Ground state of 12 particles with the inverse-cube repulsion 1/r³ in a 3D harmonic trap

12 identical classical particles move in 3 dimensions, each with the energy U = ρ²/2 at distance ρ from the centre. Each of the 66 pairs adds v = 1/r³, with r the straight-line distance. Enclose the lowest energy E₀ over all configurations.

Bounds are rounded outwards (lower ones down, upper ones up). Gaps come from the printed bounds.

The tangent in r² at r = 2.05 gives v ≥ 0.29018 − 0.041431r² (rounded outwards). As Σ_pairs r² ≤ 12 Σρ², each particle is left with U − 0.497172ρ² ≥ 0, and E₀ ≥ 19.15.

The best of 600 numerical descents (point group Ih), with its particles grouped by ρ, and with distances and energies from the unrounded positions:
particles | ρ | nearest r | ΣU | Σv within
12 | 1.522 | 1.6 | 13.90 | 9.26
The total, verified and rounded up, gives E₀ ≤ 23.16.

Let K(x, x′) = Σ_m K_m(ρ, ρ′) P_m(cos γ), with Legendre polynomials of the angle γ at the centre. If each K_m is a positive semidefinite form in a few functions of ρ, then Σ_ij K, with i = j included, is a sum of squares. Subtracting it and sharing the one-body terms among the pairs gives E₀ ≥ 66 min [v − 2K(x, x′) + W(x) + W(x′)] with W = [U − K(x, x)]/11. With functions adapted to the trial configuration above, a semidefinite program picks K at sampled positions, and the minimum is then bounded rigorously on small cells, and far out by the growth of U. Its dual, the relaxed optimum, is a pair distribution that no configuration need have. The table gives its (uncertified) particle count and mean ρ. Gaps are relative to 12a|v′(a)| = 8.79, with a = 1.60 the median nearest distance.
functions for m = 0, 1, … | relaxed optimum | lower bound | gap | seconds
3 1 1 | 12 at 1.35 | 20.45 | 31% | 6.2
4 2 1 1 | 12 at 1.43 | 22.10 | 12% | 7.2
4 2 2 1 1 1 | 12 at 1.48 | 22.85 | 3.5% | 5.5
5 3 3 2 2 1 1 1 | 12 at 1.46 | 23.05 | 1.3% | 8.9
5 4 3 3 2 2 2 1 1 0 1 | 12 at 1.46 | 23.05 | 1.3% | 7.6

A harmonic costs nothing on a thin shell where its own sum vanishes. On the trial's largest row, the unrounded angles give Σ_ij P_m(cos γ) = 0, 0, 0, 0, 0, 63.36, 0, 0, 0, 18.97 for m = 1 to 10. Of the best kernel's gap of 0.11 (with shares from unrounded values), 28% is the trial's Σ_ij K, led by m = 0 (27%). Passing from sampled positions to whole cells loses 2%, and the rest is pairs above the minimum.

In all, 23.05 ≤ E₀ ≤ 23.16, a gap of 1.3% against the tangent's 46%.